O(6) quantum rotors on the hexagonal diamond lattice

Each site of the infinite hexagonal diamond lattice (puckered honeycomb layers, joined by axial bonds) has a unit vector n with 6 components, whose squared angular momentum L² has levels l(l + 4). A site has 3 layer bonds and 1 axial bond.
H = ½ Σ L_i² − Σ_layer n_i·n_j − ½ Σ_axial n_i·n_j.
Bound the ground-state energy per site, e.

Bounds are rounded outwards (lower ones down, upper ones up). Gaps come from the printed bounds.

Write the coupling as −(7/4)n·γn, where the matrix γ has 2/7 on layer bonds and 1/7 on axial bonds. Then −1 ≤ γ ≤ 1, and dropping L² gives e ≥ −7/4. Next give each bond the share |γ_ij| of its ends' kinetic energy. Its ground state is rotation invariant, and there it is |γ_ij| times the pendulum L² − (7/2) cos θ, with cos θ = n_i·n_j, which is tridiagonal on the zonal harmonics C_l, since cos θ C_l = ((l + 4)C_(l+1) + l C_(l−1))/(2l + 4). Its off-diagonal entries are negative, so putting any positive numbers in place of the C_l bounds it by the least ratio of a row's value to its C_l. Successive ratios C_l/C_(l−1) = 0.113, 0.0715, 0.0555, 1, 1, … give at least −0.3955. The shares add up to ½ per site, so e ≥ −0.198.

Completing a square gives L_i² ≥ div F_i − F_i² for any tangent field F_i. For a matrix B = b(γ), let F_i be the part of (Bn)_i tangent to the sphere, and s = n_i·(Bn)_i. Then L_i² ≥ 5(B_ii − s) + s² − (Bn)_i², and s² − 5s ≥ −25/4. What is left of H is a quadratic form in unit vectors, which its extreme eigenvalue bounds, so
e ≥ (5/2) tr b − 25/8 − ½ max(b² + (7/2)γ),
with the trace taken per site and the maximum over −1 ≤ γ ≤ 1. Closed walks, with steps u = 2/7 and v = 1/7, give tr γ² = 3u² + v² = 13/49, tr γ⁴ = 15u⁴ + 12u²v² + v⁴ = 289/2401 and tr γ⁶ = 93u⁶ + 135u⁴v² + 27u²v⁴ + v⁶ ≈ 0.0699, while tr γ = tr γ³ = tr γ⁵ = 0.
b = 2.663 − 0.657γ has tr b = 2.663 and b² + (7/2)γ = 7.091569 + 0.000818γ + 0.431649γ² ≤ 7.5241, so e ≥ −0.230.
b = 2.604 − 0.685γ − 0.105γ² has tr b ≈ 2.57614 and b² + (7/2)γ = 6.780816 − 0.06748γ − 0.077615γ² + 0.14385γ³ + 0.011025γ⁴ ≤ 6.7907, so e ≥ −0.080.
b = 2.586 − 0.677γ − 0.098γ² − 0.026γ³ has tr b = 2.56 and b² + (7/2)γ = 6.687396 − 0.001444γ − 0.048527γ² − 0.00178γ³ + 0.044808γ⁴ + 0.005096γ⁵ + 0.000676γ⁶ ≤ 6.6875, so e ≥ −0.069.
The spherical model's b = √(6.64 − (7/2)γ) has tr b ≥ 2.5520 by Gauss quadrature, so e ≥ −0.065.

From above, independent rotors with |ψ|² = exp(κ cos θ) have ⟨cos θ⟩ = m(κ) = I₃(κ)/I₂(κ) and energy (5/8)κm − (7/4)m². No κ that was tried goes below 0. Let h = (7/2)γn. The Jastrow state |ψ|² = exp(½β Σ n·h) has, by parts, the energy ((5/8)β − ½)⟨n·h⟩. Take β = 0.39. Given the neighbours, n·h has the mean |h|m(β|h|). As m(x)/x falls, |h| ≤ 7/2, and ⟨h²⟩ ≥ 13/4 by Griffiths' inequality, ⟨n·h⟩ ≥ (13/14)m(1.365) ≥ 0.2035, and e ≤ −0.052. If |ψ|² is the distribution of the directions of correlated Gaussian vectors, the bound is only −0.045.

The table collects the lower bounds, by the degree of b. Gaps to −0.052 are relative to the best trial state's |e|, 0.052.
method | e ≥ | gap | seconds
single bonds | −0.198 | 281% | –
degree 1 | −0.230 | 342% | 0.005
degree 2 | −0.080 | 54% | 0.008
degree 3 | −0.069 | 33% | 0.009
degree 5 | −0.065 | 25% | 0.02
degree 8 | −0.065 | 25% | 0.02
square root | −0.065 | 25% | 0.1
So −0.065 ≤ e ≤ −0.052. Second-order perturbation theory gives −(3/2 × 1 + 1/2 × 1/4)/30 ≈ −0.054, which isn't excluded. Spin waves give −7/4 + 5/2 × 1.794 ≈ 2.74, above a trial state.

With N components, the coupling scaled as N(N − 1), and the better lower bound's gap relative to the size of the upper bound:
N | factor | e ≥ (bonds) | e ≥ (square root) | e ≤ | state | gap
2 | 1/15 | −0.0134 | −0.0072 | −0.0035 | Jastrow | 106%
3 | 0.2 | −0.0400 | −0.0163 | −0.0105 | Jastrow | 55%
5 | 2/3 | −0.1319 | −0.0451 | −0.0348 | Jastrow | 30%
9 | 2.4 | −0.4761 | −0.1460 | −0.1248 | Jastrow | 17%
16 | 8 | −1.570 | −0.462 | −0.414 | Jastrow | 12%
32 | 496/15 | −6.487 | −1.847 | −1.733 | Gaussian | 6.6%